Two-dimensional He⁺ in a harmonic well, odd in z: a lower bound from the local energy, built term by term

An electron moves in the xz plane at distance r from a charge 2 fixed at the origin, and at distance ρ from the z axis. A harmonic trap centred on the origin has frequency 4 along z and 0 across. E is the lowest level that is odd in z. In atomic units
  H = −∇²/2 + V, with V = 8z² − 2/r.
A large variational calculation gives E ≈ 3.08187 (computed), and the continuum for this symmetry starts at 6. The task is to prove a lower bound without a basis set.

The configurations are 0 ≤ ρ ≤ r, and V = −2/r + 8r² − 8ρ². The lowest state is unique and has no nodes beyond those that its symmetry forces, so it is χ times a function of r and ρ², where χ = z. As ∇²χ = 0, ∇²(χf) = χΔf, where Δf = ∇²f + 2∇χ·∇f/χ. Then, off the axis,
  |∇r|² = 1, |∇ρ|² = 1, ∇r·∇ρ = ρ/r, Δr = 3/r, Δρ = 0.

The local energy of φ = χ exp(−S) is
  W = Hφ/φ = V + ΔS/2 − |∇S|²/2.
For any state ψ of this form, integration by parts gives ⟨ψ|H − W|ψ⟩ = ∫|∇ψ − ψ∇φ/φ|²/2 ≥ 0, so E ≥ inf W (Barta's inequality). Here S must be finite inside the region. It may have cusps, but no kink across a line, which would add a delta function to W. W is concave in the coefficients of S, so optimizing them is a convex problem with one constraint for each configuration, and only a few constraints are active. Adding a multiple of f to S changes W at the rate Δf/2 − ∇S·∇f. It can raise the best bound by at most its coefficient times the sum of these rates, weighted by the active constraints' Lagrange multipliers. Limits are for ε → 0⁺. Where W diverges, the constraint is that its leading coefficient is not negative, and the rates are those of that coefficient. The rates use the printed coefficients. Multipliers and optimized values are only computed. The multipliers add up to 1, apart from those where W diverges, and negligible ones are left out. “Proved” means that W ≥ the bound, with its denominators cleared, was verified rigorously for all configurations by Bernstein subdivision. Proved bounds are rounded down, and the gaps and their percentages come from the bounds and E as printed.

Start with S = αr, for which
  W = (3α − 4)/(2r) − α²/2 + 8r² − 8ρ².
With α = 1.4, E ≥ −1 is proved, which leaves a gap of 4.1 to the computed E.
At the optimum, the active constraints are:
  (1) r = 1/ε, ρ = 1/ε (far away, perpendicular to the axis): W → −α²/2, multiplier 0.56
  (2) r = 0.5, ρ = 0.5 (perpendicular to the axis): W = −α²/2 + 3α − 4, multiplier 0.44
Constraint (2) lies on r = ρ, where
  W = (3α − 4)/(2ρ) − α²/2.

Each new term comes from a scan of simple ones, with constants sized from the variational wave function. Every candidate in turn is added, with all the coefficients roughly optimized, and one is picked by how much of the gap it closes, with a penalty for a long Δf. The other candidates shown are sampled afterwards, favouring those that gain, but leaving out any that beat it or nearly tie. Pairs of the candidates shown are tried too, though some may be skipped. A pair is kept only if it looks clearly better than those tried that include the term picked and have no tiny coefficient. The search also tries dropping a term that it added earlier, or changing any constant in it. These tries are reported only when they are adopted.

Round 1. About 70 candidates are tried for a term βf, including these:
  f = r(r² − ρ²)/(2 + r), Δf = 13r/(2 + r) − 7ρ²/(r(2 + r)) − 9r²/(2 + r)² + 9ρ²/(2 + r)² + 2r³/(2 + r)³ − 2rρ²/(2 + r)³.
  f = rρ²/(0.5 + r), Δf = 2r/(0.5 + r) + 7ρ²/(r(0.5 + r)) − 9ρ²/(0.5 + r)² + 2rρ²/(0.5 + r)³. It makes ε²W → −2β² at r = 1/ε, ρ = 1/ε, so β = 0.
  f = r(r² − ρ²)/(0.2 + r), Δf = 5(13r² − 7ρ² + 85r³ − 25rρ² + 150r⁴)/(r(1 + 5r)³).
  f = (r² − ρ²)/(2 + r), Δf = 6/(2 + r) − 7r/(2 + r)² + 7ρ²/(r(2 + r)²) + 2r²/(2 + r)³ − 2ρ²/(2 + r)³.
With all the coefficients optimized again:
  f | rates at (1), (2) | weighted sum | best β | bound
  r(r² − ρ²)/(2 + r) | 3, 0.6 | 1.9 | 2.0 | 1.0
  r(r² − ρ²)/(0.2 + r) | 3, 2.1 | 2.6 | 1.5 | 2.8
  (r² − ρ²)/(2 + r) | 0, 1.2 | 0.53 | no gain (meaning under about 1% of what is left to gain)
Keep r(r² − ρ²)/(0.2 + r), so that S = αr + βr(r² − ρ²)/(0.2 + r).
With β = 1.54 and α = 1.6, E ≥ 2.79 is proved, which leaves a gap of 0.29.
At the optimum, the active constraints are:
  (1) r = 0.654, ρ = 0.007 (at 1° to the axis): multiplier 0.68
  (2) r = 0.4, ρ = 0.4 (perpendicular to the axis): W = −α²/2 + 15α/4 + 2β − 5, multiplier 0.32

Round 2. About 70 candidates are tried for a term γf, including these:
  f = ρ⁴/r³, Δf = 12ρ²/r³ − 21ρ⁴/r⁵.
  f = r/(1 + ρ²), Δf = 3/(r(1 + ρ²)) − 2r/(1 + ρ²)² − 4ρ²/(r(1 + ρ²)²) + 8rρ²/(1 + ρ²)³.
  f = r²/(0.2 + r²), Δf = 40/(1 + 5r²)³.
  f = r² − ρ², Δf = 6.
With all the coefficients optimized again:
  f | rates at (1), (2) | weighted sum | best γ | bound
  ρ⁴/r³ | 0.0011, −13 | −4.2 | −0.023 | 2.853
  r/(1 + ρ²) | −1.7, 1.5 | −0.68 | −0.25 | 2.941
  r²/(0.2 + r²) | −1.6, 1.5 | −0.61 | −0.077 | 2.837
  r² − ρ² | −1.35, 3 | 0.042 | no gain
Keep r/(1 + ρ²), so that S = αr + βr(r² − ρ²)/(0.2 + r) + γr/(1 + ρ²).
With γ = −0.25, β = 1.6 and α = 1.8, E ≥ 2.937 is proved, which leaves a gap of 0.14.
At the optimum, the active constraints are:
  (1) r = 0.774, ρ = 0.447 (at 35° to the axis): multiplier 0.74
  (2) r = 0.28, ρ = 0.28 (perpendicular to the axis): multiplier 0.24
  (3) r = 1.2, ρ = 1.2 (perpendicular to the axis): multiplier 0.02

Round 3. About 70 candidates are tried for a term δf, including these:
  f = r²/(0.2 + r²).
  f = ρ²/(r(0.2 + r)), Δf = 2/(r(0.2 + r)) − 5ρ²/(r³(0.2 + r)) − 5ρ²/(r²(0.2 + r)²) + 2ρ²/(r(0.2 + r)³).
  f = (r² − ρ²)²/r², Δf = 4 + 12ρ²/r² − 16ρ⁴/r⁴.
  f = ρ²/(0.2 + r)², Δf = 2/(0.2 + r)² − 14ρ²/(r(0.2 + r)³) + 6ρ²/(0.2 + r)⁴.
  f = (r² − ρ²)²/(2 + r)³, Δf = (80r + 14r² + 66ρ² − r³ + 21rρ²)(r² − ρ²)/(r(2 + r)⁵).
With all the coefficients optimized again:
  f | rates at (1), (2), (3) | weighted sum | best δ | bound
  r²/(0.2 + r²) | −1.2, 5.1, −0.29 | 0.33 | 0.093 | 2.964
  ρ²/(r(0.2 + r)) | 0.21, −21, −1.9 | −4.9 | −0.015 | 3.011
  (r² − ρ²)²/r² | 0.17, 0, 0 | 0.13 | no gain
  ρ²/(0.2 + r)² | 0.056, −11, −1.7 | −2.6 | −0.035 | 3.000
  (r² − ρ²)²/(2 + r)³ | 0.018, 0, 0 | 0.013 | 0.23 | 2.943
Keep ρ²/(r(0.2 + r)), so that S = αr + βr(r² − ρ²)/(0.2 + r) + γr/(1 + ρ²) + δρ²/(r(0.2 + r)).
With δ = −0.0155, γ = −0.31, β = 1.62 and α = 1.774, E ≥ 3.009 is proved, which leaves a gap of 0.073.
At the optimum, the active constraints are:
  (1) r = 0.8, ρ = 0.515 (at 40° to the axis): multiplier 0.6
  (2) r = 0.53, ρ = 0 (along the axis): multiplier 0.3
  (3) r = 0.26, ρ = 0.26 (perpendicular to the axis): multiplier 0.07
  (4) r = 0.1, ρ = 0 (along the axis): multiplier 0.03
Constraint (2) lies on ρ = 0, where
  W = (3α + 3γ − 4)/(2r) − γr + 8r² + δ/(r(0.2 + r)) + 13βr/(2(0.2 + r)) − 9βr²/(2(0.2 + r)²) + βr³/(0.2 + r)³ − (α + γ + 3βr²/(0.2 + r) − βr³/(0.2 + r)²)²/2.

Round 4. About 70 candidates are tried for a term ηf, including these:
  f = (r² − ρ²)²/(2 + r)³.
  f = rρ²/(0.2 + r), Δf = 2r/(0.2 + r) + 7ρ²/(r(0.2 + r)) − 9ρ²/(0.2 + r)² + 2rρ²/(0.2 + r)³. It makes ε²W → −2η² at r = 1/ε, ρ = 1/ε, so η = 0.
  f = ρ²/r, Δf = 2/r − 5ρ²/r³.
  f = r(r² − ρ²)/(2 + r).
With all the coefficients optimized again:
  f | rates at (1), (2), (3), (4) | weighted sum | best η | bound
  (r² − ρ²)²/(2 + r)³ | 0.029, 0.029, 0, 0.0093 | 0.026 | 0.64 | 3.022
  ρ²/r | −0.37, 1.9, −7.3, 10 | 0.14 | no gain
  r(r² − ρ²)/(2 + r) | −0.042, 0.28, 0.35, 0.28 | 0.092 | 0.53 | 3.043
Keep r(r² − ρ²)/(2 + r), so that S = αr + βr(r² − ρ²)/(0.2 + r) + γr/(1 + ρ²) + δρ²/(r(0.2 + r)) + ηr(r² − ρ²)/(2 + r).
With η = 0.5, δ = −0.0244, γ = −0.234, β = 1.416 and α = 1.741, E ≥ 3.042 is proved, which leaves a gap of 0.040.
At the optimum, the active constraints are:
  (1) r = 0.873, ρ = 0.488 (at 34° to the axis): multiplier 0.48
  (2) r = 0.53, ρ = 0.53 (perpendicular to the axis): multiplier 0.24
  (3) r = 0.49, ρ = 0.01 (at 1° to the axis): multiplier 0.22
  (4) r = 0.17, ρ = 0 (along the axis): multiplier 0.06

Round 5. About 60 candidates are tried for a term ζf, including these:
  f = rρ²/(0.5 + r²), Δf = 2r/(0.5 + r²) + 7ρ²/(r(0.5 + r²)) − 20rρ²/(0.5 + r²)² + 8r³ρ²/(0.5 + r²)³.
  f = rρ²/(2 + r²), Δf = 2r/(2 + r²) + 7ρ²/(r(2 + r²)) − 20rρ²/(2 + r²)² + 8r³ρ²/(2 + r²)³.
  f = ρ²/(0.2 + r²), Δf = 2/(0.2 + r²) − 16ρ²/(0.2 + r²)² + 8r²ρ²/(0.2 + r²)³.
  f = ρ²/(0.5 + r²), Δf = 2/(0.5 + r²) − 16ρ²/(0.5 + r²)² + 8r²ρ²/(0.5 + r²)³.
With all the coefficients optimized again:
  f | rates at (1), (2), (3), (4) | weighted sum | best ζ | bound
  rρ²/(0.5 + r²) | −0.143, −0.373, 0.662, 0.321 | 0.0067 | no gain
  rρ²/(2 + r²) | −0.047, 0.22, 0.22, 0.084 | 0.084 | 0.13 | 3.052
  ρ²/(0.2 + r²) | 0.21, −6.3, 2.3, 4.4 | −0.64 | −0.0051 | 3.045
  ρ²/(0.5 + r²) | −0.00055, −3.2, 1.3, 1.9 | −0.37 | −0.0061 | 3.044
Keep rρ²/(2 + r²), so that S = αr + βr(r² − ρ²)/(0.2 + r) + γr/(1 + ρ²) + δρ²/(r(0.2 + r)) + ηr(r² − ρ²)/(2 + r) + ζrρ²/(2 + r²).
With ζ = 0.13, η = 0.55, δ = −0.024, γ = −0.168, β = 1.407 and α = 1.675, E ≥ 3.05 is proved, which leaves a gap of 0.032.
At the optimum, the active constraints are:
  (1) r = 0.91, ρ = 0.45 (at 30° to the axis): multiplier 0.34
  (2) r = 0.575, ρ = 0 (along the axis): multiplier 0.25
  (3) r = 0.95, ρ = 0.95 (perpendicular to the axis): multiplier 0.17
  (4) r = 0.45, ρ = 0.45 (perpendicular to the axis): multiplier 0.16
  (5) r = 0.17, ρ = 0 (along the axis): multiplier 0.08

Round 6. About 60 candidates are tried for a term κf, including these:
  f = r², Δf = 8. It makes ε²W → −2κ² at r = 1/ε, ρ = 1/ε, so κ = 0.
  f = ln(1 + r² − ρ²), Δf = 6/(1 + r² − ρ²) − 4r²/(1 + r² − ρ²)² + 4ρ²/(1 + r² − ρ²)².
  f = ρ²/(1 + ρ²), Δf = −2(3ρ² − 1)/(1 + ρ²)³.
  f = ln(0.1 + r² − ρ²), Δf = 6/(0.1 + r² − ρ²) − 4r²/(0.1 + r² − ρ²)² + 4ρ²/(0.1 + r² − ρ²)².
With all the coefficients optimized again:
  f | rates at (1), (2), (3), (4), (5) | weighted sum | best κ | bound
  ln(1 + r² − ρ²) | −2.2, −0.76, 3, 3, 2.3 | 0.24 | 0.065 | 3.0600
  ρ²/(1 + ρ²) | −0.39, 1, −1.2, −0.77, 1 | −0.13 | −0.010 | 3.0527
  ln(0.1 + r² − ρ²) | −6.2, −4.8, 30, 30, 15 | 7.8 | 0.0046 | 3.0640
Keep ln(0.1 + r² − ρ²), so that S = αr + βr(r² − ρ²)/(0.2 + r) + γr/(1 + ρ²) + δρ²/(r(0.2 + r)) + ηr(r² − ρ²)/(2 + r) + ζrρ²/(2 + r²) + κ ln(0.1 + r² − ρ²).
With κ = 0.005, ζ = 0.23, η = 0.6, δ = −0.019, γ = −0.136, β = 1.393 and α = 1.623, E ≥ 3.0632 is proved, which leaves a gap of 0.019.

In all, S = 1.623r + 1.393r(r² − ρ²)/(0.2 + r) − 0.136r/(1 + ρ²) − 0.019ρ²/(r(0.2 + r)) + 0.6r(r² − ρ²)/(2 + r) + 0.23rρ²/(2 + r²) + 0.005 ln(0.1 + r² − ρ²)
gives E ≥ 3.0632. The gap is 0.46% of the first one, and 0.64% of the binding energy. Optimized, all the terms give 3.0640, and leaving out one that was added earlier would give:
  without r(r² − ρ²)/(0.2 + r): 2.35
  without r/(1 + ρ²): 3.027
  without ρ²/(r(0.2 + r)): 3.022
  without r(r² − ρ²)/(2 + r): 3.014
  without rρ²/(2 + r²): 3.048